Exactly solvable pieces for the spin-1/2 Heisenberg model on the Kekulé honeycomb lattice, J = (1/4, 1)

Spins 1/2 sit on the infinite Kekulé honeycomb lattice. Its 2D cell has six sites (A1 to A6), and A6(0,−1) is A6 shifted by (0,−1) cells. Each cell's nine bonds form two symmetry classes:
class 1, J₁ = 1/4: A1–A2, A1–A4, A2–A3, A3–A6, A4–A5, A5–A6 (making hexagons)
class 2, J₂ = 1: A1–A6(0,−1), A2–A5(1,−1), A3–A4(1,0) (making dimers)
H = Σ J Sᵢ·Sⱼ counts each bond once, with ħ = 1. Bound the ground-state energy per site, e.

Let cₖ be the mean of ⟨S·S⟩ over class k. The classes have 1 and 1/2 bonds per site, so e = (1/4)c₁ + (1/2)c₂. An operator inequality on a small piece, averaged over its symmetry copies, constrains c₁ and c₂ in any state. Minimizing e under such constraints gives a lower bound. A piece's sites are numbered as listed, and a sum of spins shares its letter with its quantum number.

Single bonds allow −3/4 ≤ c₁, c₂ ≤ 1/4, so e ≥ −9/16, with the optimum c = (−3/4, −3/4).

Stars.
(a) On the two-arm star {A1, A2, A6(0,−1)}, K = S₂+S₃ and T = S₁+K give S₁·K = (1/2)T(T+1) − (1/2)K(K+1) − 3/8, with minimum −1 at (K, T) = (1, 1/2) (next 0 at (0, 1/2), then 1/2 at (1, 3/2)). Its bonds 1–2 (class 1) and 1–3 (class 2) give c₁ + c₂ ≥ −1, which the last optimum's −3/2 violates.
By c₂ ≥ −3/4 and (a), e = (1/4)c₂ + (1/4)(c₁ + c₂) ≥ −3/16 − 1/4 = −7/16, now at c = (−1/4, −3/4).

Trial states give upper bounds.
Put A2, A4 and A6 down and A1, A3 and A5 up in every cell. Then 6 of 6 and 3 of 3 bonds are antiparallel, so c = (−1/4, −1/4) and e ≤ −3/16 = −0.1875.
Or isolate the bonds {A1, A6(0,−1)}, {A2, A5(1,−1)} and {A3, A4(1,0)}, repeated in every cell. Rotation-averaged ground states make all other bonds vanish. So e ≤ (−3 × 3/4)/6 = −3/8 = −0.375.

Each row keeps the pieces above it, except in the last column. Gaps run from the exact fractions above to the −3/8 of the product of pieces, relative to its magnitude.
pieces added | inequalities kept for these pieces (the strongest for each left side) | e ≥ | gap | e ≥ from these and single bonds
single bonds | 4 | −0.5625 | 50% | −0.5625
stars | 3 | −0.4375 | 17% | −0.4375
Of the inequalities kept in all rows together, two aren't printed above, as no bound in the table needs them.

So −0.4375 ≤ e ≤ −0.3750. The product of pieces, with c = (0, −3/4), leaves slack 0 in c₂ ≥ −3/4 and 1/4 in (a). Multiplied by 1/4 and 1/4, that is 0% and 100% of the gap of 1/16. With e ≤ −3/8, the inequalities above force −0.500 ≤ c₁ ≤ 0.000; c₂ ≤ −0.500. Separable pairs have c₂ ≥ −1/4, so there are entangled bonds in class 2.

Varying J₁ alone also uses:
  2c₁ ≥ −1, from equal weights on the two-arm star {A1, A2, A4}
  2c₁ + c₂ ≥ −5/4, from equal weights on the three-arm star {A1, A2, A4, A6(0,−1)}
The bound is then a broken line:
J₁ | optimal c | e ≥
0 to 1 | (−1/4, −3/4) | −3/8 − (1/4)J₁
1 to 2 | (−1/2, −1/4) | −1/8 − (1/2)J₁